Quantum Max Cut on a triangle-free graph with 9 vertices and 12 edges, with weights

On 9 qubits, hᵢⱼ = (1 − SWAPᵢⱼ)/2 projects on a singlet. Bound the top eigenvalue λ of Σ w hᵢⱼ over the 12 edges:
w = 3 on 1–2, 1–9, 3–4, 4–5, 6–7, 7–8
w = 1 on 2–3, 2–6, 3–8, 5–6, 5–9, 8–9

Bounds are rounded outwards (lower ones down, upper ones up). Percentages come from the printed bounds, and the share of λ that the matching achieves is rounded down.

Any state's score bounds λ from below. A maximum cut, {1,3,5,6,8} | {2,4,7,9}, misses 3–8, 5–6, and scores 22/2 as a product state. Singlets on the matching 1–9, 2–3, 4–5, 6–7 leave 1/4 on the other edges, and score 10 + 14/4 = 13.5.

From above, a star of d edges has Σh ≤ (d+1)/2, so the positive parts of 2⟨h⟩ − 1 form a fractional matching. Its dual, yᵢ + yⱼ ≥ w with y = 5/2 on {1,4,7} and 1/2 on {2,3,5,6,8,9}, gives λ ≤ (24 + 10.5)/2 = 17.25.

Squares of Hermitian operators are nonnegative, and expand by h² = h and {hᵢⱼ, hᵢₖ} = (hᵢⱼ + hᵢₖ − hⱼₖ)/2. Images are under the 12 symmetries generated by (3 6)(4 7)(5 8) and (1 4)(2 3)(5 9)(6 8).
  (3 − 2(h₁₂ + h₁₉))² = 9 − 6(h₁₂ + h₁₉) − 2h₂₉, weight 107, 3 images
  (7 − 4h₁₂ − 3(h₂₃ + h₂₆))² = 49 − 28h₁₂ − 22.5(h₂₃ + h₂₆) − 6(h₁₃ + h₁₆) − 4.5h₃₆, weight 6, 6 images
The weighted sum is ≥ 0, with constant 3×107×9 + 6×6×49 = 4653. Dropping non-edges, each coefficient of −h should reach 270w:
  1–2, 1–9, 3–4, 4–5, 6–7, 7–8: 107×6 + 6×28 = 810
  2–3, 2–6, 3–8, 5–6, 5–9, 8–9: 2×6×22.5 = 270
So λ ≤ 4653/270 < 17.2334.

Diagonalization certifies 15.7839 ≤ λ ≤ 15.7840. Measured from the lower end, the stars are 9.3% off and these squares 9.2%. At level k of a hierarchy, a semidefinite program finds the best sum of squares of degree-k polynomials in Paulis or swaps:
  Pauli level 1 (6 moments): λ ≤ 21.7501, 38% off
  swap level 1 (48 moments): λ ≤ 16.1256, 2.2% off
  Pauli level 2 (48 moments): λ ≤ 15.9836, 1.3% off
  swap level 1 plus products of two edges (120 moments, 0.1 s): λ ≤ 15.7974, 0.086% off

Uncertified ⟨h⟩ at swap level 1 (in brackets, one of several top eigenstates, symmetrized), for one edge of each symmetry class: 0.74 (0.74) on 1–2, 0.47 (0.40) on 2–3. The relaxation puts 12.232 on the 36 pairs within {1…9}, where a total spin ≥ 1/2 allows (9 − 1)(9 + 3)/8 = 12. That constraint alone gives 16.0106, closing 34% of the gap.

Total spin 9/2 scores 0. For each lower total spin S, the top eigenvalue, and its bound from swap level 1 with ⟨hS²⟩ = S(S+1)⟨h⟩ imposed:
  S = 7/2, irrep [8,1], dimension 9 − 1 = 8: x/2 ≈ 5.121, where x² − 12x + 18 = 0; bound 5.582
  S = 5/2, irrep [7,2], dimension 36 − 9 = 27: 9.953; bound 10.918
  S = 3/2, irrep [6,3], dimension 84 − 36 = 48: 14.566; bound 14.672
  S = 1/2, irrep [5,4], dimension 126 − 84 = 42: 15.784; bound 15.974
Only S = 1/2 has a bound reaching λ.

By the printed squares alone, the matching achieves 13.5/17.2334 ≥ 78.3% of λ. With an integral matching the star formula would read (24 + 10)/2 = 17, which the squares miss but diagonalization confirms.